Anticommuting sets for ten Majorana fermions with eight couplings

The γᵢ are Hermitian, with γᵢγⱼ + γⱼγᵢ = 2δᵢⱼ, and act on 32 states, of both fermion parities. A string is a Hermitian product such as iγ₁γ₂, and squares to 1. Enclose the lowest eigenvalue E₀ of
  (a) H = −iγ₃γ₈ + iγ₅γ₁₀ − iγ₇γ₈ + γ₁γ₂γ₅γ₈ + γ₂γ₃γ₈γ₁₀ − γ₂γ₆γ₇γ₉ − γ₃γ₄γ₇γ₉ − γ₆γ₇γ₈γ₁₀
  (b) H = −3iγ₃γ₈ + iγ₅γ₁₀ + 4iγ₇γ₈ − 4γ₁γ₂γ₅γ₈ + 4γ₂γ₃γ₈γ₁₀ − 2γ₂γ₆γ₇γ₉ − 2γ₃γ₄γ₇γ₉ − 4γ₆γ₇γ₈γ₁₀

Bounds are rounded outwards (lower ones down, upper ones up). Percentages come from the rounded numbers as printed.

(a) Giving each term its own lowest eigenvalue, E₀ ≥ −8. These terms anticommute:
  iγ₃γ₈ with iγ₇γ₈, γ₁γ₂γ₅γ₈, γ₃γ₄γ₇γ₉, γ₆γ₇γ₈γ₁₀
  iγ₅γ₁₀ with γ₁γ₂γ₅γ₈, γ₂γ₃γ₈γ₁₀, γ₆γ₇γ₈γ₁₀
  iγ₇γ₈ with γ₁γ₂γ₅γ₈, γ₂γ₃γ₈γ₁₀, γ₂γ₆γ₇γ₉, γ₃γ₄γ₇γ₉
  γ₁γ₂γ₅γ₈ with γ₂γ₆γ₇γ₉, γ₆γ₇γ₈γ₁₀
  γ₂γ₃γ₈γ₁₀ with γ₂γ₆γ₇γ₉, γ₃γ₄γ₇γ₉
  γ₃γ₄γ₇γ₉ with γ₆γ₇γ₈γ₁₀
A sum Σ aP of mutually anticommuting strings squares to Σ a², so it is at least −√(Σ a²). Splitting the terms into such groups,
  −iγ₃γ₈ − iγ₇γ₈ − γ₃γ₄γ₇γ₉ ≥ −√(1 + 1 + 1) = −√3
  γ₁γ₂γ₅γ₈ + iγ₅γ₁₀ − γ₆γ₇γ₈γ₁₀ ≥ −√(1 + 1 + 1) = −√3
  −γ₂γ₆γ₇γ₉ + γ₂γ₃γ₈γ₁₀ ≥ −√(1 + 1) = −√2
and E₀ ≥ −√2 − 2√3 ≥ −4.8784.

Putting a = ⟨P⟩ gives Σ⟨P⟩² ≤ 1 on any such set. These inequalities can be added with weights, even where the sets overlap. The weighted sets
  1 × {iγ₃γ₈, iγ₇γ₈, γ₃γ₄γ₇γ₉}
  2 × {iγ₇γ₈, γ₂γ₃γ₈γ₁₀, γ₂γ₆γ₇γ₉}
  1 × {iγ₃γ₈, γ₃γ₄γ₇γ₉, γ₆γ₇γ₈γ₁₀}
  2 × {iγ₅γ₁₀, γ₁γ₂γ₅γ₈, γ₆γ₇γ₈γ₁₀}
add up to 2⟨iγ₃γ₈⟩² + 2⟨iγ₅γ₁₀⟩² + 3⟨iγ₇γ₈⟩² + 2⟨γ₁γ₂γ₅γ₈⟩² + 2⟨γ₂γ₃γ₈γ₁₀⟩² + 2⟨γ₂γ₆γ₇γ₉⟩² + 2⟨γ₃γ₄γ₇γ₉⟩² + 3⟨γ₆γ₇γ₈γ₁₀⟩² ≤ 6. By Cauchy–Schwarz, with each squared coupling divided by its coefficient in that sum,
  ⟨H⟩² ≤ 6·(1/2 + 1/2 + 1/3 + 1/2 + 1/2 + 1/2 + 1/2 + 1/3) = 22,
so E₀ ≥ −√22 ≥ −4.6905.

For an upper bound, start from the uniform mixture with iγ₃γ₈ = γ₂γ₆γ₇γ₉ = 1, iγ₅γ₁₀ = −1. With c = cos θ and s = sin θ, U = exp(iθG/2) has U†PU = cP + i·sPG if P anticommutes with G. Apply U in turn for
  G = γ₄γ₇γ₈γ₉, c₁ = 21/29, s₁ = 20/29
  G = γ₂γ₆γ₈γ₉, c₂ = 12/13, s₂ = −5/13
  G = γ₅γ₆γ₇γ₈, c₃ = 12/13, s₃ = −5/13
  G = iγ₃γ₆γ₇γ₈γ₉γ₁₀, c₄ = 12/13, s₄ = 5/13
Only products of the fixed strings have nonzero means in the starting state, so ⟨iγ₃γ₈⟩ = c₁c₂c₃ = 3024/4901, ⟨iγ₅γ₁₀⟩ = −c₃c₄ = −144/169, ⟨iγ₇γ₈⟩ = −s₂ = 5/13, ⟨γ₁γ₂γ₅γ₈⟩ = 0, ⟨γ₂γ₃γ₈γ₁₀⟩ = −c₂s₄ = −60/169, ⟨γ₂γ₆γ₇γ₉⟩ = c₂c₄ = 144/169, ⟨γ₃γ₄γ₇γ₉⟩ = s₁c₂c₃c₄ = 34560/63713, ⟨γ₆γ₇γ₈γ₁₀⟩ = −s₃ = 5/13. This gives ⟨H⟩ = −3024/4901 − 144/169 − 5/13 − 60/169 − 144/169 − 34560/63713 − 5/13 ≤ −3.9878.

Hence −4.6905 ≤ E₀ ≤ −3.9878, a gap of 18% of the trial energy's depth below the spectrum's mean (at 0). Numerically (uncertified) E₀ ≈ −4.2634, so the lower bound has 61% of the slack.

(b) Term by term, E₀ ≥ −24. Grouping the terms,
  −3iγ₃γ₈ − 4γ₁γ₂γ₅γ₈ − 4γ₆γ₇γ₈γ₁₀ ≥ −√(9 + 16 + 16) = −√41
  4iγ₇γ₈ − 2γ₃γ₄γ₇γ₉ + 4γ₂γ₃γ₈γ₁₀ ≥ −√(16 + 4 + 16) = −6
  −2γ₂γ₆γ₇γ₉ + iγ₅γ₁₀ ≥ −3 (term by term)
and E₀ ≥ −9 − √41 ≥ −15.4032.

The weighted sets
  2 × {iγ₇γ₈, γ₂γ₃γ₈γ₁₀, γ₃γ₄γ₇γ₉}
  2 × {iγ₇γ₈, γ₂γ₃γ₈γ₁₀, γ₂γ₆γ₇γ₉}
  3 × {iγ₃γ₈, γ₁γ₂γ₅γ₈, γ₆γ₇γ₈γ₁₀}
  1 × {iγ₅γ₁₀, γ₁γ₂γ₅γ₈, γ₆γ₇γ₈γ₁₀}
add up to 3⟨iγ₃γ₈⟩² + ⟨iγ₅γ₁₀⟩² + 4⟨iγ₇γ₈⟩² + 4⟨γ₁γ₂γ₅γ₈⟩² + 4⟨γ₂γ₃γ₈γ₁₀⟩² + 2⟨γ₂γ₆γ₇γ₉⟩² + 2⟨γ₃γ₄γ₇γ₉⟩² + 4⟨γ₆γ₇γ₈γ₁₀⟩² ≤ 8. By Cauchy–Schwarz,
  ⟨H⟩² ≤ 8·(9/3 + 1 + 16/4 + 16/4 + 16/4 + 4/2 + 4/2 + 16/4) = 192,
so E₀ ≥ −8√3 ≥ −13.8565.

For an upper bound, start from the uniform mixture with γ₁γ₂γ₅γ₈ = 1, γ₂γ₃γ₈γ₁₀ = −1. Apply U in turn for
  G = iγ₁γ₂γ₅γ₆γ₇γ₁₀, c₁ = 21/29, s₁ = 20/29
  G = γ₂γ₃γ₇γ₁₀, c₂ = 15/17, s₂ = 8/17
  G = γ₁γ₂γ₃γ₅, c₃ = 4/5, s₃ = −3/5
  G = iγ₃γ₆γ₇γ₈γ₉γ₁₀, c₄ = 24/25, s₄ = −7/25
Then ⟨iγ₃γ₈⟩ = −c₁c₂s₃ = 189/493, ⟨iγ₅γ₁₀⟩ = ⟨γ₃γ₄γ₇γ₉⟩ = 0, ⟨iγ₇γ₈⟩ = −s₂ = −8/17, ⟨γ₁γ₂γ₅γ₈⟩ = c₁c₂c₃c₄ = 6048/12325, ⟨γ₂γ₃γ₈γ₁₀⟩ = −c₂c₄ = −72/85, ⟨γ₂γ₆γ₇γ₉⟩ = −c₂s₄ = 21/85, ⟨γ₆γ₇γ₈γ₁₀⟩ = s₁ = 20/29. This gives ⟨H⟩ = −3·(189/493) + 4·(−8/17) − 4·(6048/12325) + 4·(−72/85) − 2·(21/85) − 4·(20/29) ≤ −11.6362.

Hence −13.8565 ≤ E₀ ≤ −11.6362, a gap of 19% of the trial energy's depth below the spectrum's mean (at 0). Numerically E₀ ≈ −12.7053, so the lower bound has 52% of the slack.